The third gap of the optical superlattice −8 cos 2x + 6 cos 4x

An atom on the infinite line has H = −d²/dx² + V with V = −8 cos 2x + 6 cos 4x, of period π, in recoil units. Bound the gap between bands 3 and 4.

Bounds are rounded outwards (lower ones down, upper ones up). Percentages, and bounds on the gap for this V, come from the printed numbers.

V is even, so by Floquet theory gap n lies between the levels aₙ and bₙ that grow out of cos nx and sin nx. Here they are a₃ and b₃, of antiperiod π. Subdividing the period proves V ≥ v = −7.34, against −14 from the amplitudes alone.

a₃ is the second level among cos x, cos 3x, cos 5x, …, where
V cos x = −4 cos x − cos 3x + 3 cos 5x
V cos 3x = −cos x − 4 cos 5x + 3 cos 7x
V cos 5x = 3 cos x − 4 cos 3x − 4 cos 7x + 3 cos 9x
Twice the mean of f(H − E)g, for f and g up to cos 5x, is the matrix

  [−3 − E, −1, 3]
  [−1, 9 − E, −4]
  [3, −4, 25 − E]

At E = 8.07 its pivots in Gaussian elimination (exact in sign) are −11.1, 1.02 and −0.135. As two are negative, min–max gives a₃ < 8.07. On the omitted waves H − E ≥ q² + v − E, where q ≥ 7 is the wave number. So the Schur complement is at least the matrix minus Σ uuᵀ/(q² + v − E), with u each wave's column of couplings. For the lower bound take E = 7.93:

omitted | u | denominator
cos 7x | (0, 3, −4) | 49 − 7.34 − 7.93 = 33.73
cos 9x | (0, 0, 3) | 81 − 7.34 − 7.93 = 65.73

The entries that change are
(2, 2): 1.07 − 9/33.73 ≈ 0.80318
(2, 3): −4 + 12/33.73 ≈ −3.64423
(3, 3): 17.07 − 16/33.73 − 9/65.73 ≈ 16.45872

The pivots become −10.9, 0.895 and 0.118. As only one is negative, a₃ ≥ 7.93.

b₃ is the second level among sin x, sin 3x, sin 5x, …, where
V sin x = 4 sin x − 7 sin 3x + 3 sin 5x
V sin 3x = −7 sin x − 4 sin 5x + 3 sin 7x
V sin 5x = 3 sin x − 4 sin 3x − 4 sin 7x + 3 sin 9x
Up to sin 5x the matrix is

  [5 − E, −7, 3]
  [−7, 9 − E, −4]
  [3, −4, 25 − E]

At E = 12.32 its pivots are −7.32, 3.37 and −0.0743. As two are negative, b₃ < 12.32. For the lower bound take E = 12.27:

omitted | u | denominator
sin 7x | (0, 3, −4) | 49 − 7.34 − 12.27 = 29.39
sin 9x | (0, 0, 3) | 81 − 7.34 − 12.27 = 61.39

The entries that change are
(2, 2): −3.27 − 9/29.39 ≈ −3.576227
(2, 3): −4 + 12/29.39 ≈ −3.591698
(3, 3): 12.73 − 16/29.39 − 9/61.39 ≈ 12.038993

The pivots become −7.27, 3.16 and 0.00367. As only one is negative, b₃ ≥ 12.27.

So 4.2 ≤ b₃ − a₃ ≤ 4.39. With other numbers of waves in each sector:

waves | a₃ | b₃ | uncertainty/gap | time
2 | [7.2, 9.1] | [10.5, 14.3] | 132% | 2 ms
3 | [7.93, 8.07] | [12.270, 12.311] | 4.2% | 2 ms
4 | [7.952, 7.965] | [12.271, 12.294] | 0.83% | 2 ms
5 | [7.95401, 7.95413] | [12.273700, 12.273719] | 0.0032% | 2 ms
6 | [7.954019, 7.954030] | [12.273700, 12.273719] | 0.00069% | 2 ms

The gap therefore lies in [4.319670, 4.319700].

Perturbatively, a₃ − b₃ is about twice the amplitude for scattering from wave number −3 to 3. Keeping only forward steps:
−3 → −1 → 1 → 3: (−4)×(−4)×(−4)/(8×8) ≈ −1.00
−3 → −1 → 3: (−4)×3/8 ≈ −1.50
−3 → 1 → 3: 3×(−4)/8 ≈ −1.50
Twice their sum is about −8.00, which is 1.85 times the true value.

Changing one amplitude:

amplitude of cos 4x | a₃ − b₃
−6 | [3.08, 3.09]
0 | [−1.41, −1.40]
3 | [−3.17, −3.16]
6 | [−4.32, −4.31]
12 | [−4.78, −4.77]
18 | [−3.80, −3.79]

The change of sign proves that gap 3 closes for some amplitude between −6 and 0.